Grand potential of free fermions on the triakis triangular lattice with two types of bond at T = 1

The infinite triakis triangular lattice has sites A, B and C in each cell (r₁,r₂). With a bare letter meaning cell 0, the bonds of type 1 are the translates of A–B, A–B(−1,0), A–B(0,−1), B–C, B–C(−1,0) and B–C(0,−1); those of type 2 are the translates of B–B(1,0), B–B(0,1) and B–B(1,−1). Spinless fermions hop with the one-particle matrix h, whose elements are −2 on type 1 and −1 on type 2, with site energies −1 on A, C and 1 on B measured from the chemical potential. With Boltzmann's constant 1, bound W = −1/6 − T ln 2 − Ω, where Ω is the grand potential per site.

Bounds are rounded outwards (lower ones down, upper ones up), and the gaps between them come from the printed numbers.

Over h's eigenvalues ε, Ω = ⟨ε⟩/2 − T⟨ln 2cosh(ε/2T)⟩. So W is the mean of g(x) = ln cosh((1/2)√x) over the spectrum of x = h². As a sum of T ln(1 + x/ν²) over Matsubara frequencies ν, g has derivatives of alternating sign. The absolute entries of h map the site weights (1, 2, 1) to (13, 26, 13), at most 13 times as much, so x ≤ 169.

Summing the squares in a row of hᵏ gives the diagonal of h²ᵏ.
At A and C, h²: 3×2² + 1² = 13; h⁴: 13² + 3×8² + 15×4² + 6×2² = 625; h⁶: 3×98² + 3×40² + 37² + 3×32² + 12×24² + 3×20² + 6×12² + 6×8² + 6×6² + 15×4² + 6×2² = 47893.
At B, h²: 6×2² + 7×1² = 31; h⁴: 31² + 6×8² + 12×4² + 18×2² + 6×1² = 1615; h⁶: 6×98² + 6×84² + 65² + 6×40² + 6×32² + 12×24² + 6×19² + 12×6² + 6×4² + 12×3² + 12×2² + 6×1² = 129697.

For k = 0, 1, …, the moments mₖ = ⟨xᵏ⟩ begin 1, 19, 955, 75161, 7400267, 805145449, 92072906721, 10849545457203. The means of (169 − x)xᵏ begin 150, 2256, 86234, 5301942, 445499674, 43996674160.

A Gauss, Radau or Lobatto rule replaces the spectrum by a few weighted nodes with the same moments up to order K, fixing none, one or both ends of x's range as nodes. The others are the roots of a polynomial that is orthogonal under the weight which vanishes at those ends. The rule integrates a Hermite interpolant of g, whose remainder has one sign, so rules with a node at 0 give lower bounds and the others upper bounds.
K = 1: Lobatto gives (150/169) g(0) + (19/169) g(169), so W ≥ 0.652.
   Gauss gives g(19), so W ≤ 1.500.
K = 2: Radau gives (594/955) g(0) + (361/955) g(955/19), so W ≥ 1.078.
   Radau gives 0.97428 g(376/25) + (33/1283) g(169) ≈ 1.2338 + 0.1494, so W ≤ 1.384.
K = 3: Lobatto gives 0.5383 g(0) + 0.4513 g(38.22) + 0.01035 g(169) ≈ 0 + 1.083 + 0.060, so W ≥ 1.143.
   Gauss, from the roots of 297x² − 28508x + 258017, gives 0.88274 g(10.117) + 0.11726 g(85.870) ≈ 0.828 + 0.462, so W ≤ 1.290.
K = 4: Radau, from the roots of 258017x² − 34413159x + 709039532, gives 0.42536 g(0) + 0.52168 g(25.47) + 0.052959 g(107.9) ≈ 0 + 0.958 + 0.238, so W ≥ 1.196.
   Radau, from the roots of x² − 76.572x + 576.74, gives 0.83143 g(8.469) + 0.16382 g(68.10) + 0.0047467 g(169) ≈ 0.678 + 0.562 + 0.028, so W ≤ 1.268.

Gaps are relative to the last row's midpoint, W ≈ 1.22, and some odd K are skipped.
K | W ≥ | W ≤ | gap/W
5 | 1.203 | 1.236 | 2.7%
6 | 1.211 | 1.230 | 1.6%
7 | 1.2137 | 1.2224 | 0.71%
8 | 1.2168 | 1.2213 | 0.37%
10 | 1.2186 | 1.2199 | 0.11%
12 | 1.21912 | 1.21948 | 0.030%
14 | 1.219274 | 1.219374 | 0.0082%
16 | 1.219315 | 1.219345 | 0.0025%
18 | 1.2193273 | 1.2193361 | 0.00072%
20 | 1.2193315 | 1.2193339 | 0.00020%
These rules and 20 exact moments took 0.3 s. The high-temperature series begins 19/8 − 955/192 + 75161/2880 − 17972077/92160 ≈ −171.5, with growing terms. At K = 8, knowing only x ≤ 338 gives W ≤ 1.2219, and having no ceiling W ≤ 1.2224, which multiply the gap by 1.1 and 1.2.

Now reverse the hopping's sign on the B–C(0,−1) bonds.
At A, h²: 3×2² + 1² = 13; h⁴: 13² + 8² + 15×4² + 6×2² = 497; h⁶: 2×82² + 66² + 37² + 10×24² + 16² + 4×12² + 13×8² + 6×6² + 20×4² + 6×2² = 27157.
At B, h²: 6×2² + 7×1² = 31; h⁴: 31² + 2×8² + 8×4² + 18×2² + 6×1² = 1295; h⁶: 2×82² + 2×78² + 4×76² + 66² + 58² + 2×52² + 4×24² + 2×19² + 6×16² + 2×12² + 5×8² + 8×6² + 10×4² + 16×3² + 16×2² + 7×1² = 67681.
At C, h²: 3×2² + 1² = 13; h⁴: 13² + 8² + 11×4² + 6×2² = 433; h⁶: 2×78² + 58² + 3×16² + 6×12² + 10×8² + 2×6² + 5² + 24×4² + 10×2² = 18325.
The moments become 1, 19, 2225/3, 37721, 2264907, 455515387/3, …, first differing at m₂. With the same K for both models, it takes K = 5 to prove that this lowers Ω, by W ≥ 1.256 against the old bound, W ≤ 1.236.